Lu⁶⁵⁺ with a weaker or stronger exclusion principle

Lu⁶⁵⁺ (carbon-like lutetium) has 6 electrons and a fixed nucleus, with H = Σᵢ(−½∇ᵢ² − 71/rᵢ) + W (continuum, nonrelativistic, atomic units), where W sums 1/rᵢⱼ over 15 pairs. Suppose that the electrons were fermions with g spin states: g = 2 is the real case, and g = 6 has the same lowest energy as bosons. Bound the lowest energy E(g) for g = 1, 2, 4, 5 and 6.

Bounds on energies and on their ratios are rounded outwards (lower ones down, upper ones up). Gaps and percentages come from the printed numbers.

Without W, shell n holds gn² particles at −2520.5/n²:

g | shell populations | Σ 1/(2n²) | E(g) ≥
1 | 1, 4, 1 | 19/18 | −5321.1
2 | 2, 4 | 3/2 | −7561.5
4 | 4, 2 | 9/4 | −11342.3
5 | 5, 1 | 21/8 | −13232.7
6 | 6 | 3 | −15123.0

Smearing the 6 electrons to Gaussians of width s lowers their repulsion, and their difference from a screening charge (charges q shaped like exp(−r²/a²)) has a positive Coulomb energy. Dropping that square gives Onsager's inequality W ≥ Σᵢu(rᵢ) − D, with u(r) = maxₛ[Σq erf(r/√(a² + s²))/r − 1/(√(2π)s)] and D = ΣΣqq′/√(π(a² + a′²)). That leaves independent electrons, whose lowest levels we add up. This holds for every g, with g(2l + 1) places in each level of −½∇² − 71/r + u.

For g = 1, (q, a) = (1.12, 0.03), (3.23, 0.07), (1.62, 0.17) gives D ≤ 179.88 and, per electron, the lower bounds 1s −2449.26, 2s −582.52, 2p³ −577.80, 3s −252.04, so E(1) ≥ −5017.22 − 179.88 ≥ −5197.1. Hartree–Fock for 1s 2s 2p³ 3s gives E(1) ≤ −5168.4.

For g = 2, (q, a) = (1.46, 0.021), (1.97, 0.05), (2.56, 0.098) gives D ≤ 251.79 (the unrounded sum of self-energies near 40.5, 31.0, 26.7 and cross terms near 59.8, 42.1, 51.7) and, per electron, the lower bounds 1s² −2424.88, 2s² −575.22, 2p² −568.65, so E(2) ≥ −7137.50 − 251.79 ≥ −7389.3. Hartree–Fock for 1s² 2s² 2p² gives E(2) ≤ −7332.9.

For g = 4, (q, a) = (1.87, 0.015), (2.08, 0.029), (2.02, 0.088) gives D ≤ 404.36 and, per electron, the lower bounds 1s⁴ −2382.22, 2s² −567.99, so E(4) ≥ −10664.86 − 404.36 ≥ −11069.3. Hartree–Fock for 1s⁴ 2s² gives E(4) ≤ −10953.8.

For g = 5, (q, a) = (1.76, 0.013), (3, 0.026), (1.21, 0.08) gives D ≤ 523.76 and, per electron, the lower bounds 1s⁵ −2357.20, 2s −563.42, so E(5) ≥ −12349.42 − 523.76 ≥ −12873.2. Hartree–Fock for 1s⁵ 2s gives E(5) ≤ −12722.1.

For g = 6, (q, a) = (2.77, 0.014), (3.17, 0.029) gives D ≤ 664.57 (the unrounded sum of self-energies near 219, 138 and a cross term near 308) and, per electron, the lower bounds 1s⁶ −2332.02, so E(6) ≥ −13992.12 − 664.57 ≥ −14656.7. Hartree–Fock for 1s⁶ gives E(6) ≤ −14465.7. By hand, 6 copies of exp(−ζr) with ζ = 71 − 5 × 5/16 = 69.4375 give −6ζ²/2 ≤ −14464.6.

Each gap, split by evaluating the steps in the determinant, against its exchange and self-interaction energy X (uncertified):

g | gap | gap/upper bound's size | smearing loss | dropped square | the rest | X | gap/X
1 | 28.7 | 0.56% | 12.1 | 16.4 | 0.2 | 64.7 | 0.44
2 | 56.4 | 0.77% | 29.4 | 26.7 | 0.3 | 77.3 | 0.73
4 | 115.5 | 1.1% | 61.4 | 53.6 | 0.5 | 101 | 1.1
5 | 151.1 | 1.2% | 78.7 | 71.8 | 0.6 | 115 | 1.3
6 | 191.0 | 1.3% | 98.2 | 92.1 | 0.7 | 130 | 1.5

Thomas–Fermi theory would make E proportional to g^(2/3), which ratios of the bounds can test.

g | (g/2)^(2/3) | E(g)/E(2), certified | that scaling is
1 | 0.630 | 0.699 to 0.709 | too small
4 | 1.587 | 1.482 to 1.510 | too large
5 | 1.842 | 1.721 to 1.756 | too large
6 | 2.080 | 1.957 to 1.999 | too large

So the exclusion principle costs Lu⁶⁵⁺ between 7076.4 and 7323.8 hartree.